A moment hierarchy for spins 1/2 on a truncated tetrahedron with a site inserted in each edge

All 30 sites have spin s = 1/2. H = Σ J Sᵢ·Sⱼ over 36 bonds:
J = 1 on 1–13, 1–14, 1–15, 2–13, 2–16, 2–17, 3–16, 3–18, 3–19, 4–17, 4–18, 4–20, 5–20, 5–21, 5–22, 6–21, 6–23, 6–24, 7–22, 7–23, 7–25, 8–25, 8–26, 8–27, 9–19, 9–26, 9–28, 10–27, 10–28, 10–29, 11–14, 11–29, 11–30, 12–15, 12–24, 12–30
It has 1.1×10⁹ states and 24 site symmetries. Enclose its ground-state energy E₀.

Bounds are rounded outwards (lower ones down, upper ones up). Gaps and percentages come from the printed bounds.

Luttinger–Tisza. As a matrix, J + diag(μ) ⪰ 0 for μ = 3 on {1…12} and 2 on {13…30}. Then H + ½Σ μSᵢ² is a sum of squares, and E₀ ≥ −½Σ μ s(s+1) = −½(12×3×0.75 + 18×2×0.75) ≥ −27.000. With s² instead, unentangled states have ⟨H⟩ ≥ −9.000.

Or split H into solvable pieces and their symmetry images, and add up the minima. S(A) sums the spins on the sites A:
  S₁·S(13,14,15) ≥ −(1/2)×(3/2 + 1) = −1.25 [12 images]
So E₀ ≥ −12×1.25 = −15. Luttinger–Tisza's optimum would make S₁·S(13,14,15) ≈ −2.2, below its minimum.

Matrix-product states of spin 3 keeping 10, 30, 100 and 300 multiplets (13 s) certify E₀ ≤ −13.887, −14.009, −14.018 and −14.018. From below, minimize ⟨H⟩ over moments that obey ⟨O†O⟩ ≥ 0 for O in a growing span of operators, and two commutator conditions that any ground state meets. Quadratics are Sᵢ·Sⱼ, Sᵢ×Sⱼ and the symmetric traceless tensors SᵢᵃSⱼᵇ. Gaps are relative to the best trial energy, −14.018:
  the identity and the 30 spins, which is Luttinger–Tisza with the best μ (27 moments, <0.1 s): E₀ ≥ −27.000, gap 93%
  + quadratics on the 36 bonds (114 moments, 0.1 s): E₀ ≥ −14.963, gap 6.7%
  + quadratics on 90 pairs within distance 2 (499 moments, 0.6 s): E₀ ≥ −14.594, gap 4.1%
  + quadratics on 150 pairs within distance 3 (1200 moments, 3 s): E₀ ≥ −14.418, gap 2.9%
  + ⟨[H, Sᵢ·Sⱼ×Sₖ]⟩ = 0 on connected sites (1200 moments, 3 s): no gain at this precision
  + ⟨[O†, [H, O]]⟩ ≥ 0 on bonds (1200 moments, 3 s): E₀ ≥ −14.364, gap 2.5%
  + Sᵢ(Sⱼ·Sₖ) and Sᵢ·Sⱼ×Sₖ on connected sites (2088 moments, 7 s): E₀ ≥ −14.155, gap 0.98%
So −0.4719 ≤ E₀/30 ≤ −0.4672. Entanglement gains at least −9 + 14.018 = 5.018, and the enclosure's width, 0.137, is 2.7% of that.

The quadratics gain 12.582 in reaching −14.418. That bound falls to −14.497 (under 1% of the gain lost) without Sᵢ·Sⱼ, falls to −14.556 (1% of the gain lost) without Sᵢ×Sⱼ and falls to −14.428 (under 1% of the gain lost) without the tensors.

Uncertified mean ⟨Sᵢ·Sⱼ⟩ in the last relaxation (trial state in brackets), for 162 of the 435 pairs:
  distance 1: −0.385 (−0.379) on 12 pairs like 1–13, −0.398 (−0.395) on 24 pairs like 1–14
  distance 2: 0.154 (0.147) on 6 pairs like 1–2, 0.170 (0.168) on 12 pairs like 1–11, 0.204 (0.198) on 24 pairs like 13–14, 0.211 (0.210) on 12 pairs like 14–15
  distance 3: −0.144 (−0.133) on 24 pairs like 1–16
  distance 4: 0.104 (0.094) on 24 pairs like 1–3
  distance 5: −0.125 (−0.110) on 12 pairs like 1–18
  distance 6: 0.092 (0.082) on 12 pairs like 1–5
The pieces' gap of 7.0% arises as the trial state's unrounded correlations give S₁·S(13,14,15) ≈ −1.17 against −1.25.

With ⟨H⟩ at most the trial energy, quadratics and commutators certify that in any ground state ⟨Sᵢ·Sⱼ⟩, averaged over the 12 pairs like 1–13, is in [−0.431, −0.32], below the unentangled limit −0.25. Likewise S(S+1) ≤ 22.1, so the total spin is at most 4. As no loop is frustrated, Lieb–Mattis does better, and gives exactly 3.